A moment bootstrap for the Emery model on the CuO chain

Spin-½ holes move on an infinite one-dimensional lattice with sites A and B in each cell. A is copper, and the rest oxygen. Each cell's bonds, with the far end's cell offset in brackets, are A–B, B–A(1). Each site has two bonds.

  H = Σ_bonds [−t T_ij + V n_i n_j] + Σ_sites [U d_i + ε n_i],

with T_ij = Σ_σ (c†_iσ c_jσ + h.c.), n_i = n_i↑ + n_i↓ and d_i = n_i↑ n_i↓. Here t = 1 and V = 0.5; U = 10, ε = 0 on A; U = 0, ε = 4 on B. There are n = 1/2 holes per site, or 1 per cell, and e is the ground-state energy per site. Which families of operators raise the lower bound on e most?

Bounds on e are rounded outwards (lower ones down, upper ones up). Gaps and percentages come from the rounded bounds.

For any operators O_a, the matrix ⟨O_a† O_b⟩ is positive semidefinite. The expectation values (moments) of a ground state averaged over the symmetries of H obey this. So the least energy of all symmetric moments that do, and that have the given density, is a lower bound, which a sum of squares certifies. Sites are named by position, so B1 is site B of cell 1. The equations of motion
  [c↑(A1), H] = −[c↑(B0) + c↑(B1)] + 10 n↓(A1) c↑(A1) + 0.5 [n(B0) + n(B1)] c↑(A1),
  [c↑(B0), H] = −[c↑(A0) + c↑(A1)] + 4 c↑(B0) + 0.5 [n(A0) + n(A1)] c↑(B0)
suggest which O to try.

Positive density matrices on single bonds, kept throughout, give e ≥ −0.41422. At that optimum the amplitudes g = ⟨c†_i↑ c_j↑⟩ around site A have Σg² = 2 × 0.177² ≈ 0.063, within Pauli's limit ⟨n↑⟩(1 − ⟨n↑⟩) = 0.427 × 0.573 ≈ 0.245. Operators are taken from windows: those of radius 0 to 4, counted in bonds, around the sites A0 B0 hold 2, 4, 6, 8 and 10 sites. Taking as O every c_i and c†_i in the largest window gives −0.35343. That optimum has Σg² = 2 × 0.154² ≈ 0.047. The site is empty, spin up, spin down or doubly occupied with probabilities 0.130, 0.435, 0.435 and 0, for which Cauchy–Schwarz allows 0.435(√0.130 + √0)² ≈ 0.057. Adding b_iσ = (2n_i,−σ − 1)c_iσ gives −0.25408. With windows of radius 0, 1, 2, 3 and 4 this bound is −0.41422, −0.26205, −0.25444, −0.25412 and −0.25408.

Upper bounds come from trial states. Uncorrelated sites, filled at random so as to minimize just the on-site terms, have energy 0. A Hartree–Fock state in a doubled cell (local spins up to 0.46, hardly any net spin) gives e ≤ −0.20949. Matrix-product states of bond dimension 16, 40 and 100 give e ≤ −0.21489, −0.21497 and −0.21498. A gap is the distance from a lower bound to −0.21498, relative to the energy 0.21498 gained over the uncorrelated sites.

Each round now tries every remaining family and keeps the best. One-site operators fill the window of radius 4, and the others that of radius 3, which has 7 bonds. Here a pair i, j is a bond; a triple i, j, k is any three connected sites; l is two bonds from i; ñ_i = n_i − 1; S is the spin. Adjoints and all spin components are included. The 3-site ρ is the density matrix of the sites A0 B0 A1 and B0 A1 B1. A ground state also has ⟨[H, O]⟩ = 0, which is tried for number-conserving O of low degree whose equation needs no new moments. Trials above a size limit were skipped. Each entry is the rise of the rounded lower bound, in percent of the distance 0.03910 from −0.25408 to the upper bound, and 0 stands for anything under 0.05.
family | new moments at first | round 1 | round 2 | round 3 | round 4 | round 5
{n_i, n_i², S_i, c†_i c_j} | 128 | 40.5 | 0.1 | 0.8 | 1.0 | 0
{c_i c_i, c_i c_j} | 44 | 26.6 | 0 | 0.5 | 0.3 | 0
ñ_i c_j | 88 | 49.4 | 5.9 | 4.2 | 1.9 | kept
S_i c_j | 112 | 75.8 | kept | kept | kept | kept
c†_i c_j c_j | 88 | 0.3 | 0.9 | 1.9 | 1.2 | 0.3
S_i b_j | 112 | 55.3 | 2.7 | 2.4 | 1.0 | not tried
ñ_i b_j | 88 | 49.6 | 4.7 | 2.8 | 1.6 | 0.2
c†_i c_j c_k | 373 | 9.6 | 10.3 | kept | kept | kept
ñ_i ñ_j c_k | 195 | 0 | 0 | 1.1 | 0.9 | not tried
c_i c_l | 18 | 0 | 0 | 0.3 | 0.3 | 0
S_i c_l | 100 | 9.2 | 3.8 | 5.8 | kept | kept
3-site ρ | 94 | 64.4 | 4.2 | 2.9 | 1.5 | 0.2
⟨[H, O]⟩ = 0 | 0 | no equations | no equations | 0.1 | 0.1 | 0.1
Once c†_i c_j c_k is in, the gain from ñ_i ñ_j c_k grows from 0% to 1.1%. Most of what 3-site ρ offered in round 1 is also supplied by S_i c_j. Most of what S_i b_j offered in round 1 is also supplied by S_i c_j.

In the ladder each row adds to those above it. The last columns are some uncertified means at one optimum. Sums and limits use their unrounded values.
added | moments | largest matrix | seconds for this solve alone | lower bound | gap | n_i on B | T_ij | n_i n_j | S_i·S_j | Σg² | its Cauchy–Schwarz limit
bonds only | 14 | 4 | <0.1 | −0.41422 | 93% | 0.146 | 0.707 | 0.000 | 0.000 | 0.063 | 0.063
c_i | 26 | 10 | <0.1 | −0.35343 | 64% | 0.130 | 0.614 | 0.000 | 0.000 | 0.047 | 0.057
b_i | 54 | 20 | <0.1 | −0.25408 | 18% | 0.127 | 0.511 | 0.003 | −0.002 | 0.033 | 0.060
S_i c_j | 166 | 34 | <0.1 | −0.22446 | 4.4% | 0.097 | 0.443 | 0.034 | −0.025 | 0.024 | 0.056
c†_i c_j c_k | 699 | 70 | 0.9 | −0.22044 | 2.5% | 0.094 | 0.435 | 0.039 | −0.025 | 0.024 | 0.054
S_i c_l | 992 | 82 | 2 | −0.21819 | 1.5% | 0.092 | 0.428 | 0.039 | −0.022 | 0.023 | 0.053
ñ_i c_j | 1237 | 96 | 3 | −0.21745 | 1.1% | 0.091 | 0.426 | 0.040 | −0.022 | 0.023 | 0.052
c†_i c_j c_j | 1520 | 110 | 4 | −0.21733 | 1.1% | 0.091 | 0.425 | 0.040 | −0.022 | 0.023 | 0.052

From the bound −0.21733 after round 5, leaving out S_i c_j costs 0.00139; S_i c_l costs 0.00117; b_i costs 0.00096; c†_i c_j c_k costs 0.00064; c_i costs 0.00041; ñ_i c_j costs 0.00039; c†_i c_j c_j costs 0.00012.

Result: −0.21733 ≤ e ≤ −0.21498, a gap of 1.1%. The best mean-field energy found, −0.20949, is too high by 0.00549 to 0.00784.